Sums of squares for the gap of a qubit chain with a matrix-product ground state

On an infinite chain with the states |0⟩, |1⟩, Ω has amplitudes ⋯A(s₁)A(s₂)⋯, where
A(0) = [[2,−1], [−1,−2]]
A(1) = [[1,1], [−1,1]]
In H = Σhᵢ, each h projects 3 adjacent sites on the kernel of their density matrix in Ω. Bound the bulk gap Δ.

All bounds are rounded outwards (lower ones down, upper ones up). The percentage after “at least” comes from the printed bounds, and is rounded down.

The entries of A(s₁)A(s₂)A(s₃) give the 3-site states that occur in Ω:
(1,1): 10|000⟩ + 5|001⟩ + 5|010⟩ + 2|011⟩ + 5|100⟩ + 4|101⟩ − 2|110⟩ − 2|111⟩
(1,2): −5|000⟩ + 5|001⟩ − 5|010⟩ + 4|011⟩ + 5|100⟩ − 2|101⟩ − 4|110⟩ + 2|111⟩
(2,1): −5|000⟩ − 5|001⟩ + 5|010⟩ + 4|011⟩ − 5|100⟩ − 2|101⟩ − 4|110⟩ − 2|111⟩
(2,2): −10|000⟩ + 5|001⟩ + 5|010⟩ − 2|011⟩ + 5|100⟩ − 4|101⟩ + 2|110⟩ − 2|111⟩
They span 4 of 8 dimensions. Products of length 2 span all 2×2 matrices and 3 sites have exactly 4 zero-energy states. So on any longer stretch those differ only by their end indices, and Ω is the infinite chain's only one. The range of h, split into the parts P that it does not mix, is the orthogonal complement, spanned by these orthogonal vectors (squared norms in brackets):
P₁: φ₁ = 2|000⟩ − 5|101⟩ (29)
P₂: φ₂ = |001⟩ − |100⟩ (2)
P₃: φ₃ = 2|010⟩ + 5|111⟩ (29)
P₄: φ₄ = |011⟩ + |110⟩ (2)

The transfer map E(X) = ΣA(s)XA(s)ᵀ is [[5,−1,−1,2], [−3,−3,0,3], [−3,0,−3,3], [2,1,1,5]] on X₁₁,X₁₂,X₂₁,X₂₂. From (x + 3)(x − 7)(x² − 21) = 0 its top eigenvalue is λ = 7, with left eigenvector L = diag(1, 1) and right R = diag(1, 1). The next in modulus is 4.58, so the correlation length is 2.36.

Upper bound. Superpose, with phases zˣ = e^(ikx), the states in which site x has B in place of A, where B(0) = 2e₁₁ + e₁₂ + 3e₂₁, B(1) = 0 in matrix units eᵢⱼ. A term of H feels only the copies with B under it, and each φ contributes:
φ | N = ⟨φ|BAA + zABA + z²AAB⟩ | tr(N†LNR)/‖φ‖²
φ₁ | (20−20z+20z²)e₁₁ + (10−40z+10z²)e₁₂ + (30−40z+30z²)e₂₁ + 20ze₂₂ | 6800/29 − (8000/29) cos k + (2800/29) cos 2k
φ₂ | (7−10z+7z²)e₁₁ + (−1+10z−z²)e₁₂ + (9−10z+9z²)e₂₁ + (3−10z+3z²)e₂₂ | 340 − 400 cos k + 140 cos 2k
φ₃ | (−2+18z²)e₁₁ + (−14+6z²)e₁₂ + (6−14z²)e₂₁ + (−18+2z²)e₂₂ | 1120/29 − (480/29) cos 2k
φ₄ | (−2+6z²)e₁₁ + 4e₁₂ − 4z²e₂₁ + (6−2z²)e₂₂ | 56 − 24 cos 2k
The sum 19404/29 − (19600/29) cos k + 196 cos 2k, over λ³tr(LR) = 686, is the energy per site: 8/29 at k = 0. Copies 0,1,2,3 sites apart overlap by 1, −25/49, 145/343, −225/2401, and the Fourier sum of all overlaps is the squared norm per site, 1. So Δ ≤ 8/29. The single mode Σₓe^(ikx)(Oₓ − ⟨O⟩)Ω with O = |0⟩⟨1| and k = 0 gives 0.548. Optimizing B on 1, 2, 3, 4, 5, 6 sites (4, 8, 16, 32, 64, 128 parameters, 0.06 s) gives Δ ≤ 8/29, 8/29, 8/29, 8/29, 8/29, 8/29 at k = 0.

A short certificate, checked exactly, is M = (1/2){h₁,h₂} + (1/2){h₂,h₃} + {h₁,h₃} + (21/58)h₁ + (21/58)h₃ ≥ 0, with h² = h. The anticommutators have total weight 1 at each distance up to 2, as in H², and farther terms commute and have products ≥ 0. So the translates of M add up to at most H² − (8/29)H, and Δ ≥ 8/29.

Lower bounds. Let εₘ be the least nonzero level of m consecutive terms with open ends. Terms more than 2 apart commute, so their products are ≥ 0, and ‖h‖ ≤ 1. Squaring the block and adding its translates, as Knabe did, then gives Δ ≥ (mεₘ − 2²)/(m − 2), which no length below makes positive. More flexibly, a semidefinite program makes Σᵢⱼhᵢhⱼ/(m − |i − j|) − γΣhᵢ/m + Y⊗1 − 1⊗Y ≥ 0 on the block, where Y acts on the excited states of m − 1 terms, within each class of strings that they connect. Over all translates Y cancels and only distant products are missing, so H² ≥ γH and Δ ≥ γ.
m | largest matrix | εₘ ≥ | unknowns in Y | γ | seconds
3 | 8 | 37/58 | 24 | 0.275862 | 0.02
4 | 16 | 37/58 | – | not run | <0.01
5 | 32 | 0.4879 | – | not run | <0.01
6 | 64 | 0.4879 | – | not run | <0.01
7 | 128 | 0.4141 | – | not run | 0.03
8 | 256 | 0.4141 | – | not run | 0.09

What mattered at m = 3. Each version of that inequality is limited by a worst block state (uncertified), whose products at distance 0, 1, … add up to about the best γ, in units of its energy. With Y = 0 it has 50, ≈0, 50% of its energy on successive terms (averaged over degenerate states), whereas Y forces equal shares.
version | % of its energy in the leading parts of h | products by distance | γ
Y = 0 | P₂: 39, P₁: 29, P₄: 18, P₃: 14 | 1.000, ≈0, −1.086 | none
full | P₂: 44, P₁: 26, P₄: 19, P₃: 11 | 1.000, ≈0, −0.724 | 0.275862
The best trial state puts 29, 42, 12, 17% of its energy in P₁, P₂, P₃, P₄.

So Δ = 8/29 exactly. The level ε₈ exceeds Δ by at least 50%. A ring of 14 sites has gap 0.276 (uncertified), but these bounds are for the infinite chain.